Certified bond orders and spin densities of an acyclic C₁₂H₁₄ non-Kekulé diradical in the Hubbard model

The molecule is C₁₂H₁₄, with the SMILES [CH2]C(=CC=C)C(=C)C([CH2])=CC=C. Its 12 carbons, numbered in that order, have one π orbital each, and the 11 bonds are 1–2–3–4–5, 6–7, 8–9, 10–11–12, 2–6, 6–8 and 8–10. The Hamiltonian is H = −t Σ hᵢⱼ + U Σ nᵢ↑nᵢ↓, where hᵢⱼ = Σσ (c†ᵢσ cⱼσ + h.c.) hops along a bond. Here t = 1 and U = 3, so energies are in units of t.

Consider the lowest state of this finite lattice model with 12 π electrons and total spin S = Sᶻ = 1, or the equal mixture if there are several. We bound its expectation values of 12 local operators X, such as h₆₇, Sᶻ₁, n₁↑n₁↓ and S₆·S₇. A bond's order is ⟨hᵢⱼ⟩/2.

Bounds are rounded outwards (lower ones down, upper ones up, after a tiny safety margin that can shift even round values). Ratios and percentages come from the printed numbers.

The Hückel levels are ±2.206, ±1.732, ±1.338, ±1, ±0.587 and 0 (twice), so 12 free electrons leave an open shell, with two in the two orbitals at 0. A Lanczos vector of spin 1 over 627,264 determinants shows that the lowest triplet has ⟨H⟩ ≤ −7.4621, against −6.4310 for the best determinant found, a correlation energy of 1.0311. So that triplet's ⟨X⟩ lies between the least and greatest values over all moments that obey its ceiling on ⟨H⟩, make ⟨A†B⟩ a positive semidefinite matrix, and have ⟨A†Z⟩ = 0 for Z = Σnᵢ − 12 and the total Sᶻ − 1 and S⁺. They are also invariant under particle–hole conjugation and the symmetry (1↔9, 2↔8, 3↔10, 4↔11, 5↔12). A and B run over 1, cᵢσ, nᵢ, nᵢ↑nᵢ↓, cᵢ↑cᵢ↓ and the spins Sᵢ and the families below, together with adjoints, spin-rotated images and i ↔ j.

level | added | moments | ⟨H⟩ ≥ | room under the ceiling | room/correlation energy | seconds for all X
1 | nᵢ↓cᵢ↑ on the 12 atoms | 400 | −8.1523 | 0.6902 | 67% | 4.7
2 | Sᶻᵢcⱼ↑ + S⁻ᵢcⱼ↓ on the 11 bonds | 742 | −7.7165 | 0.2544 | 25% | 21
3 | Sᶻᵢcₖ↑ + S⁻ᵢcₖ↓ on the 13 pairs i, k two bonds apart; c†ᵢσ cⱼσ′ and cᵢσ cⱼσ′ on the 11 bonds | 1852 | −7.5991 | 0.1370 | 13% | 150
4 | stationarity conditions, ⟨[H, A†B]⟩ = 0, true of any eigenstate, for A and B of the form cᵢ↑ or nᵢ↓cᵢ↑ | 1934 | −7.5925 | 0.1304 | 13% | 240

Each end of each interval on ⟨X⟩ has its own verified certificate.

X | free electrons | level 1 | level 2 | level 3 | level 4 | symmetry-averaged trial state
h₁₂ | 1.461 | [0.24, 1.76] | [0.58, 1.60] | [0.759, 1.518] | [0.861, 1.408] | 1.220
h₂₃ | 1.072 | [0.17, 1.61] | [0.45, 1.42] | [0.588, 1.325] | [0.673, 1.200] | 0.937
h₂₆ | 0.738 | [0.11, 1.31] | [0.33, 1.14] | [0.415, 1.026] | [0.514, 0.932] | 0.683
h₃₄ | 1.177 | [0.25, 1.72] | [0.53, 1.52] | [0.635, 1.406] | [0.740, 1.254] | 0.997
h₆₇ | 1.699 | [−0.13, 1.93] | [0.55, 1.79] | [0.810, 1.715] | [0.973, 1.545] | 1.389
h₆₇ − h₂₆ | 0.961 | [−1.21, 1.68] | [−0.45, 1.35] | [−0.123, 1.220] | [0.079, 1.018] | 0.706
Sᶻ₁ | 0.167 | [−0.30, 0.50] | [−0.14, 0.45] | [−0.046, 0.411] | [−0.017, 0.380] | 0.237
Sᶻ₇ | 0.000 | [−0.31, 0.51] | [−0.30, 0.44] | [−0.270, 0.325] | [−0.253, 0.278] | −0.092
n₁↑n₁↓ | 0.222 | [0.00, 0.22] | [0.023, 0.158] | [0.038, 0.141] | [0.056, 0.115] | 0.088
n₂↑n₂↓ | 0.250 | [0.04, 0.30] | [0.086, 0.214] | [0.103, 0.198] | [0.130, 0.177] | 0.150
S₂·S₆ | −0.051 | [−0.68, 0.68] | [−0.36, 0.07] | [−0.244, 0.015] | [−0.229, 0.009] | −0.100
S₆·S₇ | −0.271 | [−0.73, 0.73] | [−0.62, −0.06] | [−0.579, −0.197] | [−0.515, −0.242] | −0.444

Level 1 proves that the interaction lowers ⟨n₁↑n₁↓⟩. Level 4 proves that bond 6–7 has a higher order than 2–6. No level proves that the interaction lowers ⟨S₆·S₇⟩ or that the spin density on atom 7 is negative, as in the trial state. Subtracting level 4's intervals of h₆₇ and h₂₆ would give [0.041, 1.031], 1.05 times as wide as bounding the difference itself. Stationarity narrows the intervals by 8% for S₂·S₆ up to 51% for n₂↑n₂↓.

A worse trial state raises the ceiling. At level 3 the interval for h₂₆ then grows like this:

ceiling raised by | room | interval | width/√room
0 | 0.1370 | [0.415, 1.026] | 1.7
0.1 | 0.2370 | [0.312, 1.105] | 1.6
0.4 | 0.5370 | [0.098, 1.246] | 1.6
2 | 2.1370 | [−0.519, 1.415] | 1.3

From the first row to the third, the width goes as the room to the power 0.46, near the ½ expected if the least energy at fixed ⟨X⟩ is quadratic in ⟨X⟩.